LiH₃⁵⁺ as two crossed pairs: a lower bound from the local energy of a combination of Slater functions

An electron moves around these fixed nuclei, with positions (x, y, z) in bohr:
  1: charge 3 at (0.027, 0, 0.032)
  2: charge 1 at (−0.173, 0.2, −0.448)
  3: charge 1 at (−0.173, −0.2, −0.448)
  4: charge 1 at (−0.373, 0, 0.032)
E is the ground-state energy. In atomic units, without the constant repulsion between the nuclei, H = −∇²/2 + V, where V is the sum over the nuclei of −(charge)/(distance from the nucleus). Write Δ for ∇².
A variational calculation with many Gaussians gives E ≈ −10.398 (computed). The task is to prove a lower bound without a basis set.

Terms that are alike share a coefficient, and are written as sums:
  Σ is over all the nuclei
  Σ_B is over nuclei 2 and 3
  Σ_K is over the pair (1, 4), 0.40 apart
  Σ_L is over the pair (2, 3), 0.40 apart
  Σ_M is over the pairs (1, 2) and (1, 3), 0.56 apart
  Σ_N is over the pairs (2, 4) and (3, 4), 0.56 apart
  Σ_U is over the triples (1, 2, 4) and (1, 3, 4)
Inside a sum, a, b and d are the electron's distances from the first, second and third nucleus. So |∇a| = 1 and Δa = 2/a, and c = ∇a·∇b is the cosine of the angle between the directions to the two nuclei. Also r² = x² + y² + z².

For a positive function P, which may have cusps but no kink across a surface, the local energy of φ = P is
  W = Hφ/φ = V − ΔP/(2P).
For any state ψ, integration by parts gives ⟨ψ|H − W|ψ⟩ = ∫|∇ψ − ψ∇φ/φ|²/2 ≥ 0, so E ≥ inf W (Barta's inequality). If P is a linear combination of fixed functions, W ≥ a given bound is one linear constraint on the coefficients for each point, so the best bound comes from linear programs, and needs no integrals. Only a few constraints are active. Adding a multiple of f to P changes W at the rate ((V − W)f − Δf/2)/P. The sum of these rates, weighted by the active constraints' Lagrange multipliers, is the rate at which the best bound starts to change, so it gives the coefficient's sign. The exception is an f that outgrows P far away, as a negative coefficient would then make P negative. Limits are for ε → 0⁺. Where W diverges, the constraint is that its leading coefficient is not negative, and the rates are those of that coefficient. The rates use the printed coefficients. Multipliers and optimized values are only computed. The multipliers add up to 1, apart from those where W diverges, and negligible ones are left out. “Proved” means that P > 0 and W ≥ the bound were verified for all configurations by interval arithmetic on boxes, with 1/r as a coordinate far away, and with each pole bounded through its coefficient. Proved bounds are rounded down, and the gaps and their percentages come from the bounds and E as printed.

Far away, W tends to −k²/2 if P falls off as exp(−kr), so the bound can only approach E if k ≤ √(−2E) ≈ 4.56. Start with equal orbitals on all the nuclei, P = Σ(exp(−4.1a)). At a nucleus, W has a pole with coefficient 4.1/P minus the charge. For one nucleus of each kind:
  nucleus 1: P ≈ 1.398, coefficient −0.067
  nucleus 2: P ≈ 1.398, coefficient 1.933
  nucleus 4: P ≈ 1.398, coefficient 1.933
A negative pole leaves W unbounded below, so this gives no bound.

Each new term comes from a scan of simple ones, with exponents and constants sized from the variational calculation. Every candidate in turn is added, with all the coefficients roughly optimized, and is set aside if that fails or makes them very large. One of the rest is picked by how close its bound comes to the computed E, with a penalty for a long formula. The other candidates shown are sampled afterwards, favouring those that gain, but leaving out any that beat it or nearly tie. Pairs of the candidates shown are tried too, though some may be skipped. A pair is kept only if it looks clearly better than those tried that include the term picked and have no tiny coefficient. The search also tries dropping a term that it added earlier. These tries are reported only when they are adopted.

Round 1. About 150 candidates are tried for a term βf, including these:
  f = Σ_M(ab exp(−2.05a − 2.05b)), Δf = Σ_M((2a/b + 2b/a − 4.1a(2 + c) − 4.1b(2 + c) + 2c + 8.405ab(1 + c)) exp(−2.05a − 2.05b)). It outgrows P far away, so β ≥ 0.
  f = Σ_K(exp(−4.1a)/(1 + b)), Δf = Σ_K((−8.2/(a(1 + b)) + 16.81/(1 + b) − 2/(b(1 + b)²) + 8.2c/(1 + b)² + 2/(1 + b)³) exp(−4.1a)).
  f = Σ_M(exp(−3.28a − 0.82b)), Δf = Σ_M((−6.56/a − 1.64/b + 0.6724(17 + 8c)) exp(−3.28a − 0.82b)).
  f = Σ_L((a − b)² exp(−2.05a − 2.05b)), Δf = Σ_L((4(a − b)/a − 4.1(a − b)²/a − 4(a − b)/b − 4.1(a − b)²/b + 4(1 − c) + 8.405(1 + c)(a − b)²) exp(−2.05a − 2.05b)).
With all the coefficients optimized again:
  f | best β | bound
  Σ_M(ab exp(−2.05a − 2.05b)) | no bound
  Σ_K(exp(−4.1a)/(1 + b)) | 4.1 | −14.2
  Σ_M(exp(−3.28a − 0.82b)) | 2.8 | −12.7
  Σ_L((a − b)² exp(−2.05a − 2.05b)) | no bound
Keep Σ_M(exp(−3.28a − 0.82b)), so that P = Σ(exp(−4.1a)) + β Σ_M(exp(−3.28a − 0.82b)).
With β = 3, E ≥ −12.8 is proved, which leaves a gap of 2.4 to the computed E.
At the optimum, the active constraint is:
  (1) (−0.21, 0, 0.01), 0.16 from nucleus 4: multiplier 1

Round 2. About 150 candidates are tried for a term γf, including these:
  f = Σ_U(exp(−1.4a − 1.4b − 1.4d)).
  f = Σ_K(exp(−2.05a − 2.05b)), Δf = Σ_K((−4.1/a − 4.1/b + 8.405(1 + c)) exp(−2.05a − 2.05b)).
  f = Σ_M(a² exp(−4.1b)), Δf = Σ_M((6 − 8.2a²/b + 16.81a² − 16.4ac) exp(−4.1b)). It outgrows P far away, so γ ≥ 0.
  f = exp(−4.1√(0.5 + r²)), Δf = (16.81r²/(0.5 + r²) + 4.1r²/((0.5 + r²)√(0.5 + r²)) − 12.3/√(0.5 + r²)) exp(−4.1√(0.5 + r²)).
With all the coefficients optimized again:
  f | rate at (1) | best γ | bound
  Σ_U(exp(−1.4a − 1.4b − 1.4d)) | 1.3 | 2.4 | −11.80
  Σ_K(exp(−2.05a − 2.05b)) | 1.6 | 1.8 | −12.05
  Σ_M(a² exp(−4.1b)) | −0.31 | no gain (meaning under about 1% of what is left to gain)
  exp(−4.1√(0.5 + r²)) | −0.041 | −7.0 | −12.48
Keep Σ_U(exp(−1.4a − 1.4b − 1.4d)), so that P = Σ(exp(−4.1a)) + β Σ_M(exp(−3.28a − 0.82b)) + γ Σ_U(exp(−1.4a − 1.4b − 1.4d)).
With γ = 2.5 and β = 6.6, E ≥ −11.81 is proved, which leaves a gap of 1.4.
At the optimum, the active constraints are:
  (1) (−0.22, 0, 0.12), 0.18 from nucleus 4: multiplier 0.76
  (2) (0.03, 0, 0.1), 0.068 from nucleus 1: multiplier 0.24

Round 3. About 150 candidates are tried for a term δf, including these:
  f = Σ_K(b² exp(−4.1a)), Δf = Σ_K((6 − 8.2b²/a + 16.81b² − 16.4bc) exp(−4.1a)). It outgrows P far away, so δ ≥ 0.
  f = Σ_M((b − a) exp(−4.1b)), Δf = Σ_M((−2/a + 2/b − 8.2(b − a)/b + 8.2(c − 1) + 16.81(b − a)) exp(−4.1b)).
  f = Σ_K(exp(−4.1a)/(1 + b)).
  f = Σ_B(a² exp(−6a)), Δf = Σ_B((6 − 36a + 36a²) exp(−6a)).
  f = Σ_N(b² exp(−4.1a)), Δf = Σ_N((6 − 8.2b²/a + 16.81b² − 16.4bc) exp(−4.1a)). It outgrows P far away, so δ ≥ 0.
With all the coefficients optimized again:
  f | rates at (1), (2) | weighted sum | best δ | bound
  Σ_K(b² exp(−4.1a)) | −0.24, 0.0018 | −0.18 | no gain
  Σ_M((b − a) exp(−4.1b)) | 0.0352, −0.155 | −0.010 | −2.6 | −11.77
  Σ_K(exp(−4.1a)/(1 + b)) | 0.26, 0.91 | 0.42 | 3.2 | −11.11
  Σ_B(a² exp(−6a)) | −0.018, −0.076 | −0.032 | −4.9 | −11.66
  Σ_N(b² exp(−4.1a)) | −0.083, −0.15 | −0.099 | no gain
Keep Σ_K(exp(−4.1a)/(1 + b)), so that P = Σ(exp(−4.1a)) + β Σ_M(exp(−3.28a − 0.82b)) + γ Σ_U(exp(−1.4a − 1.4b − 1.4d)) + δ Σ_K(exp(−4.1a)/(1 + b)).
With δ = 3, γ = 2.3 and β = 3, E ≥ −11.13 is proved, which leaves a gap of 0.73.
At the optimum, the active constraints are:
  (1) (−0.07, 0, 0.3), 0.29 from nucleus 1: multiplier 0.6
  (2) (−0.03, 0, −0.44), 0.25 from nuclei 2 and 3: multiplier 0.4

Round 4. So far k = 4.1. Try other values in P = Σ(exp(−ka)) + β Σ_M(exp(−0.8ka − 0.2kb)) + γ Σ_U(exp(−ka/3 − kb/3 − kd/3)) + δ Σ_K(exp(−ka)/(1 + b)), with k/3 rounded up to two digits, optimizing the coefficients for each:
  k = 3.2: −14.12
  k = 3.6: −12.30
  k = 3.9: −11.33
  k = 4.1: −11.11
  k = 4.2: −11.18
  k = 4.5: −11.74
So k stays at 4.1.

Round 5. About 150 candidates are tried for a term ηf, including these:
  f = Σ_M((b² − a²) exp(−6b)), Δf = Σ_M((12a²/b − 36b − 36a² + 24ac + 36b²) exp(−6b)).
  f = x² exp(−4.1√(0.2 + r²))/(0.2 + r²), Δf = (2/(0.2 + r²) − 28.7x²/((0.2 + r²)√(0.2 + r²)) − 14x²/(0.2 + r²)² + 16.81r²x²/(0.2 + r²)² + 20.5r²x²/((0.2 + r²)²√(0.2 + r²)) + 8r²x²/(0.2 + r²)³) exp(−4.1√(0.2 + r²)).
  f = z² exp(−4.1√(0.2 + r²))/(0.2 + r²), Δf = (2/(0.2 + r²) − 28.7z²/((0.2 + r²)√(0.2 + r²)) − 14z²/(0.2 + r²)² + 16.81r²z²/(0.2 + r²)² + 20.5r²z²/((0.2 + r²)²√(0.2 + r²)) + 8r²z²/(0.2 + r²)³) exp(−4.1√(0.2 + r²)).
  f = x² exp(−4.1√(0.5 + r²))/(0.5 + r²), Δf = (2/(0.5 + r²) − 28.7x²/((0.5 + r²)√(0.5 + r²)) − 14x²/(0.5 + r²)² + 16.81r²x²/(0.5 + r²)² + 20.5r²x²/((0.5 + r²)²√(0.5 + r²)) + 8r²x²/(0.5 + r²)³) exp(−4.1√(0.5 + r²)).
  f = Σ_M(b² exp(−4.1a)), Δf = Σ_M((6 − 8.2b²/a + 16.81b² − 16.4bc) exp(−4.1a)). It outgrows P far away, so η ≥ 0.
With all the coefficients optimized again:
  f | rates at (1), (2) | weighted sum | best η | bound
  Σ_M((b² − a²) exp(−6b)) | −0.0081, 0.50 | 0.20 | 0.65 | −11.03
  x² exp(−4.1√(0.2 + r²))/(0.2 + r²) | −0.10, −0.063 | −0.085 | −0.84 | −11.06
  z² exp(−4.1√(0.2 + r²))/(0.2 + r²) | 0.23, 0.16 | 0.20 | 1.3 | −10.99
  x² exp(−4.1√(0.5 + r²))/(0.5 + r²) | −0.021, −0.016 | −0.019 | −4.8 | −11.03
  Σ_M(b² exp(−4.1a)) | 0.69, −0.33 | 0.28 | 0.42 | −11.07
Keep z² exp(−4.1√(0.2 + r²))/(0.2 + r²), so that P = Σ(exp(−4.1a)) + β Σ_M(exp(−3.28a − 0.82b)) + γ Σ_U(exp(−1.4a − 1.4b − 1.4d)) + δ Σ_K(exp(−4.1a)/(1 + b)) + ηz² exp(−4.1√(0.2 + r²))/(0.2 + r²).
With η = 1, δ = 3.3, γ = 2.7 and β = 3.9, E ≥ −11 is proved, which leaves a gap of 0.60.

So far, P = Σ(exp(−4.1a)) + 3.9 Σ_M(exp(−3.28a − 0.82b)) + 2.7 Σ_U(exp(−1.4a − 1.4b − 1.4d)) + 3.3 Σ_K(exp(−4.1a)/(1 + b)) + z² exp(−4.1√(0.2 + r²))/(0.2 + r²)
gives E ≥ −11. The gap is 5.8% of the binding energy, −E.

The search went further. Those steps are left out, as each gained little or was not proved, but they did lead to a better bound. The best one proved is E ≥ −10.92, which leaves a gap of 0.52, and comes from
  P = Σ(exp(−4.1a)) + 5 Σ_M(exp(−3.28a − 0.82b)) + 4 Σ_U(exp(−1.4a − 1.4b − 1.4d)) + 6 Σ_K(exp(−4.1a)/(1 + b)) + z² exp(−4.1√(0.2 + r²))/(0.2 + r²) − 2 Σ_L((a − b)² exp(−2.05a − 2.05b)).